Gap of an XYZ ferromagnet at its factorizing field on the cubic lattice with a site on every edge

Spins ½ sit on the cubic lattice with a site on every edge (each corner site has 6 neighbours; each edge site has 2 neighbours). H sums a term h over the bonds: P + 2Q, where P projects on |↑↑⟩ − 3|↓↓⟩ and Q on the singlet. Bound the least nonzero level Δ in the limit of large tori.

All bounds are rounded outwards (lower ones down, upper ones up). The percentage width comes from the printed bounds.

In Pauli matrices, h = 3/4 − (13/20)XX′ − (7/20)YY′ − (1/4)ZZ′ − (1/5)(Z + Z′). The two uniform products of |↑⟩ ± (√3/3)|↓⟩ have zero energy, and overlap by 1/2 per site.

Upper bounds. Call one ground state's spin 0 and the orthogonal spin 1. Then h gives 01 the energy 13/10 and 11 the energy 2/5, with amplitude −7/10 for 01 ↔ 10 and −√3/5 for 01 ↔ 11. Waves of a few flips become orthogonal to both ground states on large tori. One flip spread evenly over all sites costs 3 × 3/5 = 9/5. The normalized uniform waves of one flip on corner sites, one flip on edge sites and two on bonds have the matrix [[39/5,−7√3/5,−3√2/5], [−7√3/5,13/5,−√6/5], [−3√2/5,−√6/5,41/5]], whose lowest level gives Δ ≤ 1.56. The best one-flip Bloch wave found gives Δ ≤ 1.65. Bloch waves of all configurations within 1, 2, 3 moves of one flip (10, 46, 206 per cell, 0.06 s) give 1.56, 1.53, 1.52, and 95.9% of the best one's weight is on single flips. Allowing up to 4 moves gains nothing in the first 3 digits.

Lower bounds come from H² ≥ γH. In H², products of disjoint bonds are ≥ 0, and adjacent ones obey {h,h′} ≥ −c(h + h′), with c set by the worse parity sector of three spins:
on ↓↑↑, ↑↓↑, ↑↑↓, ↓↓↓: h + h′ = [[11,−10,0,−3], [−10,20,−10,0], [0,−10,11,−3], [−3,0,−3,18]]/10, {h,h′} = [[20,−110,109,−57], [−110,200,−110,60], [109,−110,20,−57], [−57,60,−57,162]]/100, c = 89/110
Also h ≤ h² ≤ 2h. So each bond is left with γ = 1 − 6 × 89/110 ≈ −3.9, which proves nothing.

Knabe's argument squares the star of bonds at each site, which counts each adjacent pair once and each h² twice. The star of 6 at corner sites has gap ≥ 0.691 and the star of 2 at edge sites has gap (41 − √721)/20 ≥ 0.707. Then each bond is left with γ = 0.691 + 0.707 − 2 ≈ −0.60, which proves nothing.
The octagons of bonds have gap ≥ 0.69. Square each instead, with weight 1/4 so that no product is overcounted, correct the count of h², and pay c for the adjacent pairs left over. Then each bond is left with γ = 1 × 0.69 − 4 × 89/110 ≈ −2.5, which proves nothing.

A semidefinite program instead splits H² − γH, sharing out its nearby products and each P and Q among clusters so that every cluster's operator is ≥ 0:
clusters added | shapes so far | unknown weights | Δ ≥ | seconds
three connected sites | 2 | 4 | fails (≈ −2.9) | 0.02
a site with its neighbours and all their mutual bonds | 3 | 7 | 0.247 | 0.2
loops of 8 sites | 4 | 15 | 0.666 | 0.8
all connected sets of 4 | 6 | 27 | 0.666 | 0.8
all connected sets of 5 | 12 | 72 | 0.867 | 0.8
Without the products of disjoint bonds, the last row would give 0.265.

So 0.867 ≤ Δ ≤ 1.52, a width of 43% of the upper bound.